At which order in the interaction does each density-matrix bound fail? HBeOH with O–H2 at 1.1 Å, (8e, 8o)

The model geometry is linear, with these bond lengths in Å: Be–O 1.39; Be–H1 1.33; O–H2 0.95. From there O–H2 is set to 1.1 Å, the pieces moving rigidly. H is the Coulomb Hamiltonian of 8 electrons in the 8 active orbitals of a ¹A₁ CASSCF/cc-pVDZ solution, with 3 inner orbitals (3 a₁) kept full. The orbitals listed are the canonical Hartree–Fock orbitals of this H. This finite model is defined by its integrals in double precision, and its lower bounds say nothing about the continuum.

Orbitals (C2v labels; main atomic weights; outer means beyond the valence shells):
1 (a₁): σ(O–H2); O 2p 58%, H2 1s 31%
2 (b₁), 3 (b₂): O 2pπ
4 (a₁): σ(Be–H1); H1 1s 68%, Be 2s 24%
5 (a₁): σ*(Be–H1); Be 2s 45%, H1 1s 29%
6 (a₁): σ*(O–H2); H2 1s 61%, O 2p 23%
7 (b₁), 8 (b₂): partly outer O pπ

The determinant Φ with occupations |22220000⟩ lies at −90.6898 hartree. E is H's lowest singlet eigenvalue, in millihartree (mEh) from there, and −E will be called the correlation energy. Now let F be Φ's Fock operator and H(λ) = F + λ(H − F), with integrals again in double precision. E(λ) is its lowest singlet eigenvalue minus ⟨Φ|H(λ)|Φ⟩. How do the lower bounds on E(λ)/λ² depend on λ?

Energy bounds are rounded outwards (lower ones down, upper ones up). The gaps and percentages that follow come from the printed numbers.

⟨H⟩ is linear in the one- and two-electron density matrices (the moments), so its minimum under conditions that every state obeys is a lower bound, here certified in interval arithmetic. The minimizing moments are called the optimum. With annihilators a, occupations n = a†a and their total N, ⟨B†B⟩ ≥ 0 for any linear combination B of monomials aa (D), a†a† (Q) or a†a (G). For aaa (T1) or a†aa (T2), the three-electron terms cancel in ⟨B†B + BB†⟩ ≥ 0. The moments are spin-invariant, and obey the sum rules ⟨X(N − 8)⟩ = ⟨XS_z⟩ = 0 for X = 1 or a†a.

The orbital energies are −791, −500, −500, −453, 583, 648, 872, 872 mEh. As λ → 0, E/λ² tends to the MP2 energy. In it, moving electrons i,j → a,b gives −c(x² + y² − xy)/Δ, with the repulsion integrals x = (i,a|j,b) and y = (i,b|j,a), the rise Δ in orbital energies, and c = 1, 2 or 4 orderings of the indices. The largest terms are:
2,3 → 7,8: (2,7|3,8) = 130 and (2,8|3,7) = 16, so −4×(130² + 16² − 130×16)/2744 = −22.0
1,2 → 6,7: (1,6|2,7) = −118 and (1,7|2,6) = −19, so −4×(118² + 19² − 118×19)/2811 = −17.1
1,3 → 6,8: (1,6|3,8) = −118 and (1,8|3,6) = −19, so −4×(118² + 19² − 118×19)/2811 = −17.1
1,1 → 6,6: (1,6|1,6) = 211, so −211²/2878 = −15.5
2,2 → 7,7: (2,7|2,7) = 163, so −163²/2744 = −9.7
3,3 → 8,8: (3,8|3,8) = 163, so −163²/2744 = −9.7
4,4 → 5,5: (4,5|4,5) = 132, so −132²/2072 = −8.4
From unrounded integrals, all terms add up to −100.41 (uncertified).

Bounds on E/λ², from above by the numerically exact full-CI state Ψ, with each gap as a share of that correlation energy. Pauli caps each spin orbital at one electron, and – was not solved.
λ | weight of Φ | upper | D+Pauli | DQ | DG | DQG | DQG+T1 | DQG+T1+T2
1/32 | 0.99996 | −100.567 | −35586 (35285%) | −566 (463%) | −104.41 (3.8%) | −101.388 (0.82%) | −100.777 (0.21%) | –
1/16 | 0.99985 | −100.730 | −18836 (18599%) | −559 (455%) | −104.61 (3.9%) | −101.579 (0.84%) | −100.944 (0.21%) | –
1/8 | 0.9994 | −101.0757 | −10466 (10255%) | −548 (442%) | −105.06 (3.9%) | −101.991 (0.91%) | −101.305 (0.23%) | −101.0767 (0.00099%)
1/4 | 0.9976 | −101.8511 | −6264 (6050%) | −527 (417%) | −106.08 (4.2%) | −102.944 (1.1%) | −102.147 (0.29%) | −101.8574 (0.0062%)
1/2 | 0.9899 | −103.8068 | −4098 (3848%) | −535 (415%) | −108.71 (4.7%) | −105.427 (1.6%) | −104.376 (0.55%) | −103.8490 (0.041%)
1 | 0.953 | −110.090 | −3449 (3033%) | −624 (467%) | −117.07 (6.3%) | −113.53 (3.1%) | −111.810 (1.6%) | −110.375 (0.26%)
2 | 0.593 | −149.20 | −2681 (1697%) | −1310 (778%) | −170.6 (14%) | −163.66 (9.7%) | −154.76 (3.7%) | −151.52 (1.6%)
−1/2 | 0.9911 | −98.5517 | −6957 (6959%) | −697 (607%) | −102.34 (3.8%) | −99.788 (1.3%) | −99.187 (0.64%) | −98.5925 (0.041%)
−1 | 0.966 | −97.443 | −5085 (5118%) | −972 (898%) | −102.28 (5.0%) | −100.28 (2.9%) | −99.427 (2.0%) | −97.733 (0.30%)
seconds at λ = 1 | – | – | 0.04 | 0.06 | 0.1 | 0.1 | 0.3 | 1.8

If a gap in E goes as λᵖ, then doubling λ multiplies the gap in E/λ² by 2ᵖ⁻².
conditions | λ | p
D+Pauli | 1/32 to 1/16 | 2 + log₂(18735.27/35485.433) = 1.1
DQ | 1/32 to 1/16 | 2 + log₂(458.27/465.433) = 2.0
DG | 1/32 to 1/16 | 2 + log₂(3.88/3.843) = 2.0
DQG | 1/32 to 1/16 | 2 + log₂(0.849/0.821) = 2.0
DQG+T1 | 1/32 to 1/16 | 2 + log₂(0.214/0.210) = 2.0
DQG+T1+T2 | 1/4 to 1/2 | 2 + log₂(0.0422/0.0063) = 4.7
To judge by these couplings: D+Pauli fails already at first order; DQ, DG, DQG and DQG+T1 get the second-order (MP2) term wrong; DQG+T1+T2 has an error that falls much faster than λ².

An eigenvalue is the least value of a condition's mean square over B with coefficients of norm 1. These are uncertified, like the moments below (– if above −10⁻⁵).
λ | 1/8 | 1/4 | 1/2 | 1 | 2 | −1/2 | −1
G at the DQ optimum | −0.026 | −0.092 | −0.34 | −1.2 | −3.0 | −0.45 | −1.9
T1 at the DQG optimum | −0.00005 | −0.00018 | −0.00081 | −0.0067 | −0.077 | −0.00030 | −0.0018
T2 at the DQG optimum | −0.00013 | −0.00054 | −0.0024 | −0.016 | −0.16 | −0.00048 | −0.0030

At λ = 1/4, the DQ optimum violates G, for example on orbitals 4 [σ(Be–H1)] and 5 [σ*(Be–H1)]. Take B₁ = a†₅↑a₄↓ and B₂ = a†₄↑a₅↓.
rounded mean of | Ψ | DQ
B₁†B₁ = n₄↓(1−n₅↑) = n₄↓ − n₄↓n₅↑ | 1.000 | 0.993
B₂†B₂ = (1−n₄↑)n₅↓ = n₅↓ − n₄↑n₅↓ | 0.000 | −0.001
B₁†B₂ = a†₄↓a₅↑a†₄↑a₅↓ = −a†₄↑a†₄↓a₅↓a₅↑ | 0.018 | 0.085
The last column's −0.001 for B₂ is already impossible, and the cross term makes it worse. For B = B₁ − 7B₂, ⟨B†B⟩ = 0.993 − 49×0.001 − 14×0.085 = −0.246, against 0.748 in Ψ.

At λ = 1/4, the DQG optimum violates T1, for example on orbitals 2, 3 [O 2pπ], 5 [σ*(Be–H1)] and 7, 8 [partly outer O pπ]. Take B₁ = a₈↓a₇↑a₅↑ and B₂ = a₅↑a₃↓a₂↑ (braces are anticommutators).
rounded mean of | Ψ | DQG
{B₁†, B₁} = n₅↑n₇↑n₈↓ + (1−n₅↑)(1−n₇↑)(1−n₈↓) = 1 − n₅↑ − n₇↑ − n₈↓ + n₅↑n₇↑ + n₅↑n₈↓ + n₇↑n₈↓ | 0.99850 | 0.99898
{B₂†, B₂} = n₂↑n₃↓n₅↑ + (1−n₂↑)(1−n₃↓)(1−n₅↑) | 0.00046 | −0.00001
{B₁†, B₂} = [n₅↑ + (1−n₅↑)]a†₇↑a†₈↓a₃↓a₂↑ = a†₇↑a†₈↓a₃↓a₂↑ | −0.01187 | −0.01228
The last column's −0.00001 for B₂ is already impossible, and the cross term makes it worse. For B = B₁ + 50B₂, ⟨B†B + BB†⟩ = 0.99898 − 2500×0.00001 − 100×0.01228 = −0.25402, against 0.96150 in Ψ.

At λ = 2, the DQ optimum violates G, for example on orbitals 2, 3 [O 2pπ] and 7, 8 [partly outer O pπ]. Take B₁ = a†₂↑a₃↑ and B₂ = a†₇↓a₈↓.
rounded mean of | Ψ | DQ
B₁†B₁ = (1−n₂↑)n₃↑ = n₃↑ − n₂↑n₃↑ | 0.082 | −0.235
B₂†B₂ = (1−n₇↓)n₈↓ = n₈↓ − n₇↓n₈↓ | 0.082 | −0.238
B₁†B₂ = a†₃↑a₂↑a†₇↓a₈↓ = a†₃↑a†₇↓a₈↓a₂↑ | −0.045 | −0.623
The last column's −0.238 for B₂ is already impossible, and the cross term makes it worse. For B = B₁ + B₂, ⟨B†B⟩ = −0.235 − 0.238 − 2×0.623 = −1.719, against 0.074 in Ψ.

At λ = 2, the DQG optimum violates T1, for example on orbitals 1 [σ(O–H2)], 4 [σ(Be–H1)] and 5 [σ*(Be–H1)]. Take B₁ = a₄↓a₄↑a₁↑ and B₂ = a₅↓a₅↑a₁↑.
rounded mean of | Ψ | DQG
{B₁†, B₁} = n₁↑n₄↑n₄↓ + (1−n₁↑)(1−n₄↑)(1−n₄↓) = 1 − n₁↑ − n₄↑ − n₄↓ + n₁↑n₄↑ + n₁↑n₄↓ + n₄↑n₄↓ | 0.741 | 0.905
{B₂†, B₂} = n₁↑n₅↑n₅↓ + (1−n₁↑)(1−n₅↑)(1−n₅↓) | 0.248 | 0.056
{B₁†, B₂} = [n₁↑ + (1−n₁↑)]a†₄↑a†₄↓a₅↓a₅↑ = a†₄↑a†₄↓a₅↓a₅↑ | −0.346 | −0.342
In the last column the cross term's size exceeds the Cauchy–Schwarz limit √(0.905×0.056) = 0.225. For B = B₁ + 2B₂, ⟨B†B + BB†⟩ = 0.905 + 4×0.056 − 4×0.342 = −0.239, against 0.349 in Ψ.

At λ = −1, the DG optimum violates Q, for example on orbitals 1 [σ(O–H2)], 4 [σ(Be–H1)] and 6 [σ*(O–H2)]. Take B₁ = a†₆↑a†₆↓, B₂ = a†₁↑a†₁↓ and B₃ = a†₄↑a†₄↓.
rounded mean of | Ψ | DG
B₁†B₁ = (1−n₆↑)(1−n₆↓) = 1 − n₆↑ − n₆↓ + n₆↑n₆↓ | 0.9825 | 0.9823
B₂†B₂ = (1−n₁↑)(1−n₁↓) = 1 − n₁↑ − n₁↓ + n₁↑n₁↓ | 0.0041 | 0.0043
B₃†B₃ = (1−n₄↑)(1−n₄↓) = 1 − n₄↑ − n₄↓ + n₄↑n₄↓ | 0.0022 | 0.0023
B₁†B₂ = a₆↓a₆↑a†₁↑a†₁↓ = a†₁↑a†₁↓a₆↓a₆↑ | 0.0624 | 0.0693
B₁†B₃ = a₆↓a₆↑a†₄↑a†₄↓ = a†₄↑a†₄↓a₆↓a₆↑ | 0.0006 | −0.0042
B₂†B₃ = a₁↓a₁↑a†₄↑a†₄↓ = a†₄↑a†₄↓a₁↓a₁↑ | 0.0001 | 0.0034
For B = B₁ − 9B₂ + 6B₃, the last column gives ⟨B†B⟩ = 0.9823 + 81×0.0043 + 36×0.0023 − 18×0.0693 − 12×0.0042 − 108×0.0034 = −0.2516, against 0.2670 in Ψ.

The DQ gap is 74 times the DG gap with repulsion (λ = 1), and 181 times it with attraction (λ = −1).